Lattice gas on the strained honeycomb lattice, with V₁, V₂, V₄ and W

The infinite strained honeycomb lattice has sites (0,0), (0,2), repeated with periods (1,3) and (−1,3), with metric R² = 4x² + y². Each site has an occupation n = 0 or 1, and H = Σ V nᵢnⱼ + Σ W nᵢnⱼnₖ, counting each pair once, with couplings labelled by symmetry class. W acts on every image of the triangle (1,−1), (0,0), (2,0) (1 per site).

class | R² | example | pairs per site
1 | 4 | (0,0) to (0,2) | 1/2
2 | 5 | (1,−1) to (0,0) | 1
4 | 16 | (0,0) to (2,0) | 1

Bound the least energy per site E₀ at each density θ from 0 to 1, for (V₁, V₂, V₄, W) = (3, 2, 1, 1), (5, 3, 2, 1), (−4, 3, 4, 1), (12, 6, 1, −1) and (−4, 3, 1, −1).

With spatial averages θ = ⟨n⟩, P = ⟨nᵢnⱼ⟩ and T = ⟨nᵢnⱼnₖ⟩, the energy per site is E = (1/2)V₁P₁ + V₂P₂ + V₄P₄ + WT. An inequality that holds in every state of a small cluster can be averaged over all the cluster's symmetry images. That makes it a linear constraint on these moments in any configuration, periodic or not. Below, a, b, c, … are the values on a cluster's sites, in order, and brackets give the classes of their pairs. Coexisting domains of two structures attain the chord between their points (θ, E). Kanamori's method proves a chord to be E₀ by writing E minus the chord as a sum of nonnegative terms.

For (3, 2, 1, 1), E = (3/2)P₁ + 2P₂ + P₄ + T. A search of periodic cells suggests these structures, with moments (θ, P₁, P₂, P₄, T):
I: the empty lattice; (0, 0, 0, 0, 0); E = 0
II: particles only where 3x − y ≡ 0, 1 mod 9 (6-site cell); (1/3, 0, 0, 0, 0); E = 0
III: particles only where y ≡ 2 mod 3 (2-site cell); (1/2, 0, 0, 1/2, 0); E = 1/2
IV: vacancies only where 3x − y ≡ 0, 1 mod 9 (6-site cell); (2/3, 1/3, 1/3, 1/3, 0); E = 3/2
V: the full lattice; (1, 1, 1, 1, 1); E = 11/2

Chord I–II is exact, as E = (3/2)P₁ + 2P₂ + P₄ + T ≥ 0.
On the triangle a (1,−1), b (0,0), c (2,0) [ab, ac in class 2; bc in 4], the integer N = a+b+c has ⟨N⟩ = 3θ and ⟨N²⟩ = 3θ + 4P₂ + 2P₄, so (N−1)(N−2) ≥ 0 gives L₁ = 1 − 3θ + 2P₂ + P₄ ≥ 0.
Chord II–III is exact, as E − (3θ − 1) = L₁ + (3/2)P₁ + T ≥ 0.
On (0,0), (0,2) [in class 1], L₂ = ⟨(1−a)(1−b)⟩ = 1 − 2θ + P₁ ≥ 0.
Chord III–IV is exact, as E − (6θ − 5/2) = L₁ + (3/2)L₂ + T ≥ 0.
On (0,0), (2,0) [in class 4], L₃ = ⟨(1−a)(1−b)⟩ = 1 − 2θ + P₄ ≥ 0.
On (1,−1), (0,0) [in class 2], L₄ = ⟨(1−a)(1−b)⟩ = 1 − 2θ + P₂ ≥ 0.
On the triangle a (1,−1), b (0,0), c (2,0) [ab, ac in 2; bc in 4; abc in T], ⟨b(1−a)(1−c) + c(1−a)(1−b)⟩ = 2θ − 2P₂ − 2P₄ + 2T, so L₅ = θ − P₂ − P₄ + T ≥ 0.
Chord IV–V is exact, as E − (12θ − 13/2) = (3/2)L₂ + 2L₃ + 3L₄ + L₅ ≥ 0.

So at chemical potential μ the ground state has θ = 1/3 for 0 < μ < 3, θ = 1/2 for 3 < μ < 6 and θ = 2/3 for 6 < μ < 12. A linear program at fixed θ also bounds E₀, starting from the range that the one-site moment leaves each term alone (Fréchet's inequalities). The table gives its bound at the θ of II, III and IV as larger clusters are admitted, and the worst gap there, relative to the 43/54 by which IV beats a random arrangement with the same θ, which has E = 62/27.

θ | 1/3 | 1/2 | 2/3 | gap
each term alone (Fréchet) | 0 | 0 | 3/2 | 63%
plus L on ≤ 3 sites | 0 | 1/2 | 3/2 | 0

For (5, 3, 2, 1), E = (5/2)P₁ + 3P₂ + 2P₄ + T. The candidates are:
I: θ = 0, E = 0
II: θ = 1/3, E = 0
VI: particles only where x + y ≡ 0 mod 4 (4-site cell); (1/2, 0, 1/4, 0, 0); E = 3/4
IV: θ = 2/3, E = 5/2
V: θ = 1, E = 17/2

Chord I–II is exact, as E = (5/2)P₁ + 3P₂ + 2P₄ + T ≥ 0.
Chord II–VI is exact, as E − ((9/2)θ − 3/2) = (3/2)L₁ + (5/2)P₁ + (1/2)P₄ + T ≥ 0.
Chord VI–IV is exact, as E − ((21/2)θ − 9/2) = (3/2)L₁ + (5/2)L₂ + (1/2)L₃ + T ≥ 0.
Chord IV–V is exact, as E − (18θ − 19/2) = (5/2)L₂ + 3L₃ + 4L₄ + L₅ ≥ 0.
So θ = 1/3 for 0 < μ < 9/2, θ = 1/2 for 9/2 < μ < 21/2 and θ = 2/3 for 21/2 < μ < 18. At θ = 1/2 the linear program's bound, with Fréchet's inequalities always kept, drops from 3/4 to 0 without L₁. No other single L matters there.

For (−4, 3, 4, 1), E = −2P₁ + 3P₂ + 4P₄ + T. The candidates are:
I: θ = 0, E = 0
VII: particles only where x ≡ 0 mod 3 (6-site cell); (1/3, 1/3, 0, 0, 0); E = −2/3
VIII: particles only where 3x − y ≡ 0, 10 mod 12 (4-site cell); (1/2, 1/2, 1/4, 0, 0); E = −1/4
IX: vacancies only where x ≡ 0 mod 3 (6-site cell); (2/3, 2/3, 1/3, 1/3, 0); E = 1
V: θ = 1, E = 6

On the sites of L₂, L₆ = ⟨b(1−a)⟩ = θ − P₁ ≥ 0.
Chord I–VII is exact, as E + 2θ = 2L₆ + 3P₂ + 4P₄ + T ≥ 0.
Chord VII–VIII is exact, as E − ((5/2)θ − 3/2) = (3/2)L₁ + 2L₆ + (5/2)P₄ + T ≥ 0.
Chord VIII–IX is exact, as E − ((15/2)θ − 4) = (3/2)L₁ + (5/2)L₃ + 2L₆ + T ≥ 0.
Chord IX–V is exact, as E − (15θ − 9) = 5L₃ + 4L₄ + L₅ + 2L₆ ≥ 0.
So θ = 1/3 for −2 < μ < 5/2, θ = 1/2 for 5/2 < μ < 15/2 and θ = 2/3 for 15/2 < μ < 15. At θ = 1/2 the linear program's bound drops from −1/4 to −1 without L₁. No other single L matters there.

For (12, 6, 1, −1), E = 6P₁ + 6P₂ + P₄ − T. The candidates are:
I: θ = 0, E = 0
II: θ = 1/3, E = 0
III: θ = 1/2, E = 1/2
V: θ = 1, E = 12

On (1,−1), (0,0), (2,0) [bc in class 4; abc in T], L₇ = ⟨bc(1−a)⟩ = P₄ − T ≥ 0.
Chord I–II is exact, as E = L₇ + 6P₁ + 6P₂ ≥ 0.
On the sites of L₅, L₈ = ⟨(1−a)(1−b)(1−c)⟩ = 1 − 3θ + 2P₂ + P₄ − T ≥ 0.
Chord II–III is exact, as E − (3θ − 1) = L₈ + 6P₁ + 4P₂ ≥ 0.
Chord III–V is exact, as E − (23θ − 11) = 6L₂ + 4L₄ + L₈ ≥ 0.
So θ = 1/3 for 0 < μ < 3 and θ = 1/2 for 3 < μ < 23. At θ = 1/2 the linear program's bound drops from 1/2 to 0 without L₈. No other single L matters there.

For (−4, 3, 1, −1), E = −2P₁ + 3P₂ + P₄ − T. The candidates are:
I: θ = 0, E = 0
VII: θ = 1/3, E = −2/3
X: particles only where x ≡ 0 mod 2 (4-site cell); (1/2, 1/2, 0, 1/2, 0); E = −1/2
V: θ = 1, E = 1

Chord I–VII is exact, as E + 2θ = 2L₆ + L₇ + 3P₂ ≥ 0.
Chord VII–X is exact, as E − (θ − 1) = 2L₆ + L₈ + P₂ ≥ 0.
Chord X–V is exact, as E − (3θ − 2) = L₄ + 2L₆ + L₈ ≥ 0.
So θ = 1/3 for −2 < μ < 1 and θ = 1/2 for 1 < μ < 3. At θ = 1/2 the linear program's bound drops from −1/2 to −1 without L₈. No other single L matters there.

The searches whose results were kept took 0.4 s.